Anticommutation bounds for the XY model on a 12-site fragment of the body-centred cubic lattice

With Pauli matrices X, Y, Z on 12 sites, H is the sum of
4XᵢXⱼ − YᵢYⱼ on i–j = 1–5, 1–7, 2–5, 2–6, 2–7, 2–8, 3–6, 3–8, 4–7, 4–8, 5–9, 5–10, 5–11, 6–9, 6–11, 6–12, 7–10, 7–11, 8–11, 8–12
Bound its lowest eigenvalue E₀.

Bounds, including those on the stars' eigenvalues, are rounded outwards (lower ones down, upper ones up). Percentages come from the printed bounds.

The 40 terms alone give E₀ ≥ −20×4 − 20×1 = −100. If strings P anticommute in pairs, (Σ cP)² = Σ c². Split H into such groups, and add up their minima:
  4X₁X₅ − Y₅Y₉ ≥ −√17
  −Y₁Y₅ + 4X₅X₁₁ ≥ −√17
  4X₁X₇ − Y₇Y₁₁ ≥ −√17
  −Y₁Y₇ + 4X₄X₇ ≥ −√17
  4X₂X₅ − Y₅Y₁₁ ≥ −√17
  −Y₂Y₅ + 4X₅X₁₀ ≥ −√17
  4X₂X₆ − Y₆Y₉ ≥ −√17
  −Y₂Y₆ + 4X₂X₇ ≥ −√17
  −Y₂Y₇ + 4X₂X₈ ≥ −√17
  −Y₂Y₈ + 4X₄X₈ ≥ −√17
  4X₃X₆ − Y₆Y₁₂ ≥ −√17
  −Y₃Y₆ + 4X₆X₁₁ ≥ −√17
  4X₃X₈ − Y₈Y₁₁ ≥ −√17
  −Y₃Y₈ + 4X₈X₁₁ ≥ −√17
  −Y₄Y₇ + 4X₇X₁₀ ≥ −√17
  −Y₄Y₈ + 4X₈X₁₂ ≥ −√17
  4X₅X₉ − Y₅Y₁₀ ≥ −√17
  4X₆X₉ − Y₆Y₁₁ ≥ −√17
  4X₆X₁₂ − Y₈Y₁₂ ≥ −√17
  −Y₇Y₁₀ + 4X₇X₁₁ ≥ −√17
So E₀ ≥ −20×√17 ≥ −82.463.

Or split H into stars, each with half of each of one site's bonds. Their lowest eigenvalues are at least −4.124 for {1,3,4,9,10,12}, −8.085 for {2,11} and −10.08 for {5,6,7,8}, so E₀ ≥ −81.234.

From above, take a stabilizer state with X₁X₅ = X₁X₇ = X₂X₅ = X₂X₆ = X₂X₈ = X₃X₆ = X₄X₇ = X₅X₉ = X₅X₁₀ = X₅X₁₁ = X₆X₁₂ = −1. Then X₂X₇ = X₁X₅·X₁X₇·X₂X₅ = −1, X₃X₈ = X₂X₆·X₂X₈·X₃X₆ = −1, X₄X₈ = X₁X₅·X₁X₇·X₂X₅·X₂X₈·X₄X₇ = −1, X₆X₉ = X₂X₅·X₂X₆·X₅X₉ = −1, X₆X₁₁ = X₂X₅·X₂X₆·X₅X₁₁ = −1, X₇X₁₀ = X₁X₅·X₁X₇·X₅X₁₀ = −1, X₇X₁₁ = X₁X₅·X₁X₇·X₅X₁₁ = −1, X₈X₁₁ = X₂X₅·X₂X₈·X₅X₁₁ = −1 and X₈X₁₂ = X₂X₆·X₂X₈·X₆X₁₂ = −1. The other 20 terms average 0, as each anticommutes with one of these (Y₁Y₅ with X₁X₇, Y₁Y₇ with X₁X₅, Y₂Y₅ with X₁X₅, Y₂Y₆ with X₂X₅, Y₂Y₇ with X₁X₇, Y₂Y₈ with X₂X₅, Y₃Y₆ with X₂X₆, Y₃Y₈ with X₂X₈, …). So E₀ ≤ −20×4 = −80.

A Lanczos vector on 4096 states certifies E₀ ≤ −80.44796. Relative to that upper bound, the groups are 2.5% off, the stars 0.98% and the stabilizer state 0.56%. A moment bound minimizes ⟨H⟩ requiring only ⟨O†O⟩ ≥ 0, for O in the span of 1 and:
  the 36 single Paulis (45 moments after symmetry): no gain over −100
  the 40 terms, knowing only which anticommute (Lovász): E₀ ≥ −82.463, 2.5% off
  the terms, with their true products (85 moments): E₀ ≥ −82.463, 2.5% off
  + all strings on a site or bond (330 moments, 0.4 s): E₀ ≥ −80.496, 0.060% off
  + products of touching terms (789 moments, 5 s): E₀ ≥ −80.4488, 0.0010% off
  + products of any two terms (2118 moments, 360 s): E₀ ≥ −80.4480, <0.001% off

Uncertified means of each type of term:
term | Lovász | last relaxation | a ground state
XX | −0.970 | −0.994 | −0.994
YY | 0.243 | 0.045 | 0.045